An expectation value from energy bounds for a quartic potential in three dimensions

(a) A particle in three dimensions has H = −∇² + V with V = r⁴/2 + r²/4 + r/4 (ħ²/2m = 1). E₀ is its lowest energy with angular momentum ℓ = 3. Enclose ⟨r⟩₀, the average in the eigenstate of energy E₀.
(b) As in (a), with V = 2r⁴ + r²/4 + r/4.
(c) As in (a), with V = 4r⁴ + r²/4 + r/4.

Bounds are rounded outwards (lower ones down, upper ones up). Gaps and percentages come from the rounded numbers as printed.

(a) Writing ψ = r³Yf(r), with Y a spherical harmonic, makes f a radial function in 9 dimensions, with ∇²f = f″ + 8f′/r and weight r⁸.

If H + λO ≥ e, then E₀ + λ⟨O⟩₀ ≥ e. With an upper bound on E₀, each sign of λ bounds ⟨O⟩₀ from one side. Here O = r. The state f = e^(−a²r²/2) has ⟨rⁿ⁺²⟩/⟨rⁿ⟩ = (n + 9)/(2a²) and ⟨r⟩ = 128/(35√π·a), and kinetic energy 9a²/2. So ⟨H⟩ = 9a²/2 + 99/(8a⁴) + 9/(8a²) + 32/(35√π·a), which has a minimum near a = 1.35, and a = 4/3 gives E₀ ≤ 8 + 8019/2048 + 81/128 + 24/(35√π) < 12.936. That decimal is used below.

For real W(r), integrating ‖f′ + Wf‖² by parts gives H = A†A + U, with A = d/dr + W and U = V + div W − W², where div W = W′ + 8W/r (it is enough to treat f that vanish near r = 0). As A†A ≥ 0, H ≥ inf U, and a number lies under U if the difference can be written with no negative term.

With λ = 2, V becomes r⁴/2 + r²/4 + 9r/4. For W = 7r²/10 + 6/5,
  div W = 7r + 48/(5r) and W² = 49r⁴/100 + 42r²/25 + 36/25
  U = r⁴/100 − 143r²/100 + 37r/4 − 36/25 + 48/(5r)
  r(U − 2797/180) = r⁵/100 − 143r³/100 + 37r²/4 − 15281r/900 + 48/5 = (r − 4/3)²[(r − 6)²(r/100 + 11/75) + 7r/300 + 221/4800] + (355/1728)(r − 4/5)² ≥ 0
so H + 2O ≥ 2797/180 > 15.538. Hence ⟨O⟩₀ ≥ (2797/180 − 12.936)/2 = 11713/9000 > 1.301.

With λ = −2, V becomes r⁴/2 + r²/4 − 7r/4. For W = 7r²/10 + 5/6,
  div W = 7r + 20/(3r) and W² = 49r⁴/100 + 7r²/6 + 25/36
  U = r⁴/100 − 11r²/12 + 21r/4 − 25/36 + 20/(3r)
  r(U − 115/12) = r⁵/100 − 11r³/12 + 21r²/4 − 185r/18 + 20/3 = (r − 5/3)²[(r − 4)²(r/100 + 41/400) + (13/1200)(r − 8)²] + (5/108)(r − 2)² ≥ 0
so H − 2O ≥ 115/12 > 9.583. Hence ⟨O⟩₀ ≤ (115/12 − 12.936)/(−2) = 5029/3000 < 1.677.

So 1.301 ≤ ⟨r⟩₀ ≤ 1.677, a gap of 110% of the observable's standard deviation (0.341). Numerically (uncertified) ⟨r⟩₀ ≈ 1.5409. On the same scale the lower bound misses it by 70%, and the upper by 40%.

(b) The state f = e^(−a²r²/2) has ⟨rⁿ⁺²⟩/⟨rⁿ⟩ = (n + 9)/(2a²) and ⟨r⟩ = 128/(35√π·a), and kinetic energy 9a²/2. So ⟨H⟩ = 9a²/2 + 99/(2a⁴) + 9/(8a²) + 32/(35√π·a), which has a minimum near a = 1.69, and a = 5/3 gives E₀ ≤ 25/2 + 8019/1250 + 81/200 + 96/(175√π) < 19.63. That decimal is used below.

With λ = 4, V becomes 2r⁴ + r²/4 + 17r/4. For W = 11r²/8 + 61/40,
  div W = 55r/4 + 61/(5r) and W² = 121r⁴/64 + 671r²/160 + 3721/1600
  U = 7r⁴/64 − 631r²/160 + 18r − 3721/1600 + 61/(5r)
  r(U − 239/10) = 7r⁵/64 − 631r³/160 + 18r² − 41961r/1600 + 61/5 = (r − 1)²[(7/64)r(r − 3)² + (7/8)(r − 92/35)² + 2423/5600] + (22801/5600)(r − 179/151)² ≥ 0
so H + 4O ≥ 239/10 = 23.9. Hence ⟨O⟩₀ ≥ (239/10 − 19.63)/4 = 427/400 > 1.067.

With λ = −4, V becomes 2r⁴ + r²/4 − 15r/4. For W = 6r²/5 + 33r/50 + 19/50,
  div W = 12r + 297/50 + 76/(25r) and W² = 36r⁴/25 + 198r³/125 + 3369r²/2500 + 627r/1250 + 361/2500
  U = 14r⁴/25 − 198r³/125 − 686r²/625 + 19371r/2500 + 14489/2500 + 76/(25r)
  r(U − 723/50) = 14r⁵/25 − 198r⁴/125 − 686r³/625 + 19371r²/2500 − 21661r/2500 + 76/25 = (r − 1)²[(r − 31/20)²(14r/25 + 14759/11720) + (3721/293000)(r − 261/244)²] + 3r²/2500 + 3r/2500 ≥ 0
so H − 4O ≥ 723/50 = 14.46. Hence ⟨O⟩₀ ≤ (723/50 − 19.63)/(−4) = 517/400 < 1.293.

So 1.067 ≤ ⟨r⟩₀ ≤ 1.293, a gap of 83% of the observable's standard deviation (0.272). Numerically (uncertified) ⟨r⟩₀ ≈ 1.2361. On the same scale the lower bound misses it by 62%, and the upper by 21%.

(c) The state f = e^(−a²r²/2) has ⟨rⁿ⁺²⟩/⟨rⁿ⟩ = (n + 9)/(2a²) and ⟨r⟩ = 128/(35√π·a), and kinetic energy 9a²/2. So ⟨H⟩ = 9a²/2 + 99/a⁴ + 9/(8a²) + 32/(35√π·a), which has a minimum near a = 1.89, and a = 15/8 gives E₀ ≤ 2025/128 + 45056/5625 + 8/25 + 256/(525√π) < 24.43. That decimal is used below.

With λ = 6, V becomes 4r⁴ + r²/4 + 25r/4. For W = 31r²/16 + 29/16,
  div W = 155r/8 + 29/(2r) and W² = 961r⁴/256 + 899r²/128 + 841/256
  U = 63r⁴/256 − 867r²/128 + 205r/8 − 841/256 + 29/(2r)
  r(U − 483/16) = 63r⁵/256 − 867r³/128 + 205r²/8 − 8569r/256 + 29/2 = (r − 1)²[(r − 2)²(63r/256 + 5193/4096) + (855/4096)(r − 14/3)²] + (441/128)(r − 25/21)² ≥ 0
so H + 6O ≥ 483/16 > 30.187. Hence ⟨O⟩₀ ≥ (483/16 − 24.43)/6 = 2303/2400 > 0.959.

With λ = −6, V becomes 4r⁴ + r²/4 − 23r/4. For W = 59r²/30 + 1,
  div W = 59r/3 + 8/r and W² = 3481r⁴/900 + 59r²/15 + 1
  U = 119r⁴/900 − 221r²/60 + 167r/12 − 1 + 8/r
  r(U − 173/10) = 119r⁵/900 − 221r³/60 + 167r²/12 − 183r/10 + 8 = (r − 9/8)²[(r − 5/2)²(119r/900 + 3451/3600) + 15079r/19200 + 30631/115200] + (1/8)(r − 4/5)² + 83r/16384 + 117/163840 ≥ 0
so H − 6O ≥ 173/10 = 17.3. Hence ⟨O⟩₀ ≤ (173/10 − 24.43)/(−6) = 713/600 < 1.189.

So 0.959 ≤ ⟨r⟩₀ ≤ 1.189, a gap of 95% of the observable's standard deviation (0.243). Numerically (uncertified) ⟨r⟩₀ ≈ 1.1043. On the same scale the lower bound misses it by 60%, and the upper by 35%.